Two electrons in a prolate quantum dot

Two electrons in a trap with frequencies 1.8, 1.8 and 1 have the relative Hamiltonian H = p² + ¼[3.24(x² + y²) + z²] + λ/r on ℝ³, in oscillator units, with λ = 14. E₁ ≤ E₂ ≤ … are its triplet levels that are even in z, with angular momentum 3 about that axis.

Bounds, including ρ, are rounded outwards (lower ones down, upper ones up). Gaps come from the printed numbers.

At λ = 0, the levels (i + ½) + 1.8(j + 1), with i even and j = 3, 5, …, begin with 7.7 at (0, 3), 9.7 at (2, 3), 11.3 at (0, 5), 11.7 at (4, 3), 13.3 at (2, 5), 13.7 at (6, 3), 14.9 at (0, 7), 15.3 at (4, 5), 15.7 at (8, 3) and 16.9 at (2, 7). The tangent 14/r ≥ 21/3.09 − 7r²/3.09³ takes 0.949036 off each squared trap frequency, leaving modes 0.22575 and 1.51359. So E₁ ≥ 12.963 from 6.79612 + 0.5 × 0.22575 + 4 × 1.51359 and E₂ ≥ 13.414 from 6.79612 + 2.5 × 0.22575 + 4 × 1.51359.

Trial functions are rᵏ Y(l, m = 3) exp(−0.325r²), with θ the angle from the z axis and |l| ≤ k ≤ D. H sends rᵏ to [l(l + 1) − k(k + 1)]rᵏ⁻² + λrᵏ⁻¹ + (1.3k + 1.95)rᵏ + (0.3875 − 0.56 cos²θ)rᵏ⁺², and between l = 3, 5 and 7, cos²θ has diagonal 1/9, 41/117, 93/221 and couplings √(16/891) and √(72/1859).

Levels rise with λ, and if Eₙ₊₁ ≥ ρ, a state with mean η < ρ and variance σ² proves Eₙ ≥ η − σ²/(ρ − η). So start from E₁₀ ≥ 16.9, and raise λ while the Ritz value of E₉ (D = 28) stays under that.
λ | Ritz values just below η | η − σ²/(ρ − η) | from here on
4.25 | 14.69, 14.91, 16.50, 16.63 | 16.8227 − (8.9×10⁻⁷)/(16.9 − 16.8227) | E₉ ≥ 16.822
4.5 | 13.22, 14.77, 14.98, 16.57 | 16.72003 − (7.22×10⁻⁹)/(16.822 − 16.72003) | E₈ ≥ 16.72
4.75 | 13.15, 13.32, 14.85, 15.05 | 16.6468 − (2.4×10⁻⁹)/(16.72 − 16.6468) | E₇ ≥ 16.646
9.75 | 13.04, 14.63, 15.26, 16.32 | 16.5302 − (3.5×10⁻⁸)/(16.646 − 16.5302) | E₆ ≥ 16.53
10.25 | 12.07, 13.20, 14.78, 15.45 | 16.4558 − (3.4×10⁻⁸)/(16.53 − 16.4558) | E₅ ≥ 16.455
12.75 | 13.01, 14.02, 15.50 | 16.3544 − (3.1×10⁻¹⁰)/(16.455 − 16.3544) | E₄ ≥ 16.354

At λ = 14, take ρ = 16.354. On the lowest three Ritz vectors, each negative eigenvalue μ of H − ρ against (H − ρ)² gives one of Lehmann's lower bounds ρ + 1/μ, from E₃ down. E₁'s gap is relative to its Coulomb shift 5.75.
D | functions | E₃ | E₂ | E₁ | σ² for E₁ | gap | time
6 | 6 | [14.14, 16.93] | [13.32, 15.14] | ≤ 13.573 | 0.28 | – | 7 ms
8 | 12 | [14.43, 16.55] | [13.45, 14.61] | ≤ 13.480 | 0.10 | – | 9 ms
12 | 30 | [15.17, 15.92] | [14.387, 14.429] | [13.4532, 13.4549] | 0.0033 | 0.030% | 20 ms
16 | 56 | [15.830, 15.855] | [14.42283, 14.42315] | [13.4545266, 13.4545363] | 2.8×10⁻⁵ | 0.00017% | 30 ms
24 | 132 | [15.8538223, 15.8538239] | [14.423099467, 14.423099475] | [13.454534331, 13.454534332] | 3.3×10⁻¹⁰ | 1.7×10⁻⁸% | 0.097 s
Neither 9.7 nor 13.414 could have served as Temple's ρ for E₁. E₁'s trial state has weights 0.6733, 0.2684, 0.0515, 0.0062, 0.0005 in l = 3, 5, 7, 9, 11, and under 0.0001 in each other l.